Certified correlations of a spin-½ Heisenberg strip with three sites, one triangle and one pendant spin per cell

Each cell n ∈ ℤ has spins aₙ, bₙ and cₙ of length ½ (ħ = 1), and

H = Σₙ [aₙ·bₙ + aₙ·cₙ + cₙ·aₙ₊₁ + aₙ·aₙ₊₁].

Bound the mean of O = bₙ·aₙ₊₁, averaged over n, in every ground state, and then other correlations.

Bounds, including those on probabilities, are rounded outwards (lower ones down, upper ones up). Widths and probabilities come from the printed bounds.

The spectrum of O runs from −0.75 to 0.25. A matrix-product state of bond dimension χ = 48 has energy at most U = −1.1279 per cell. A ground state of H is a trial state for H + tΣₙO, so if that operator's energy is at least L(t), then t⟨O⟩ ≥ L(t) − U.

For t = 0.5, that operator is the sum of the translates of

K = a₂·b₂ + a₂·c₂ + 0.58 c₁·a₂ + 0.42 c₂·a₃ + a₂·a₃ + 0.2 b₁·a₂ + 0.3 b₂·a₃.

The sectors of K begin at −1.159 for total spin 0, −1.2184 for 1, −1.2175 for 2 and 1.125 for 3. So ⟨O⟩ ≥ (−1.219 + 1.1279)/0.5 ≥ −0.183.

Averaged over translations, any state's density matrix on the consecutive sites c₁, a₂, b₂, c₂, a₃, b₃, c₃, a₄, b₄, c₄, a₅ (written c₁…a₅) has equal marginals on its first and last eight spins. Minimizing the energy over all such matrices, at round values of t picked with hindsight from the optimization below, gives:

t | L(t) | ⟨O⟩
−0.1 | −1.1297 | ≤ 0.018
−0.05 | −1.1287 | ≤ 0.016
−0.02 | −1.12829 | ≤ 0.020
0.02 | −1.12823 | ≥ −0.017
0.05 | −1.1285 | ≥ −0.012
0.1 | −1.1294 | ≥ −0.015

With t optimized for each side, and shown rounded, the interval closes as follows. Each row rests on separate certificates, which are not printed. At infinite t, H drops out, which leaves a bound on O alone, such as an end of its spectrum. Widths are fractions of the operator's spectral range.

best cluster tried of each length, by L(0) | L(0) | best t (lower, upper) | ⟨O⟩ | width | time
a₁…a₂ | −1.50001 | 1.383, −∞ | −0.605 to 0.25 | 86% | 0.2 s
c₁…a₃ | −1.201 | 0.322, −14 | −0.213 to 0.25 | 46% | 0.06 s
b₁…a₃ | −1.170 | 0.56, −0.94 | −0.179 to 0.206 | 39% | 0.07 s
a₁…a₃ | −1.1346 | 0.1925, −0.21 | −0.045 to 0.091 | 14% | 0.1 s
a₁…b₃ | −1.1319 | 0.154, −0.14 | −0.035 to 0.068 | 10% | 0.2 s
b₁…a₄ | −1.1303 | 0.128, −0.12 | −0.032 to 0.043 | 7.5% | 0.3 s
a₁…a₄ | −1.12864 | 0.074, −0.077 | −0.018 to 0.022 | 4.0% | 1 s
c₁…a₅ | −1.12821 | 0.0477, −0.049 | −0.011 to 0.015 | 2.6% | 4 s

Without any U, c₁…a₅ allows −0.75 to 0.25; with U = −0.62499 (χ = 1), −0.583 to 0.25; with U = −1.089 (χ = 2), −0.152 to 0.154; with U = −1.1265 (χ = 4), −0.029 to 0.031.

The same method bounds other means. The last two columns, from the density matrix that gives L(0) and from the trial state, are uncertified.

operator | spectral range | proved on c₁…a₅ | width | at L(0) | trial state
aₙ·bₙ | 1 | −0.564 to −0.542 | 2.2% | −0.553 | −0.553
aₙ·cₙ | 1 | −0.295 to −0.256 | 3.9% | −0.275 | −0.277
aₙ·aₙ₊₁ | 1 | −0.037 to −0.011 | 2.6% | −0.024 | −0.021
bₙ·cₙ | 1 | 0.183 to 0.199 | 1.6% | 0.191 | 0.192
bₙ·aₙ₊₁ | 1 | −0.011 to 0.015 | 2.6% | 0.002 | −0.0004
bₙ·bₙ₊₁ | 1 | 0.006 to 0.036 | 3.0% | 0.021 | 0.024
cₙ·cₙ₊₁ | 1 | 0.174 to 0.192 | 1.8% | 0.184 | 0.186
bₙ·cₙ₊₁ | 1 | 0.071 to 0.096 | 2.5% | 0.087 | 0.088
cₙ·aₙ₊₂ | 1 | −0.057 to −0.031 | 2.6% | −0.044 | −0.045

These averages over n have consequences. The spins aₙ and bₙ are entangled for at least some n, as −0.542 < −0.25, the limit for separable states, and form a singlet with mean probability 79.2 to 81.4%. The spins aₙ and cₙ are entangled for at least some n, as −0.256 < −0.25, and form a singlet with mean probability 50.6 to 54.5%. The sign of ⟨bₙ·aₙ₊₁⟩ stays open.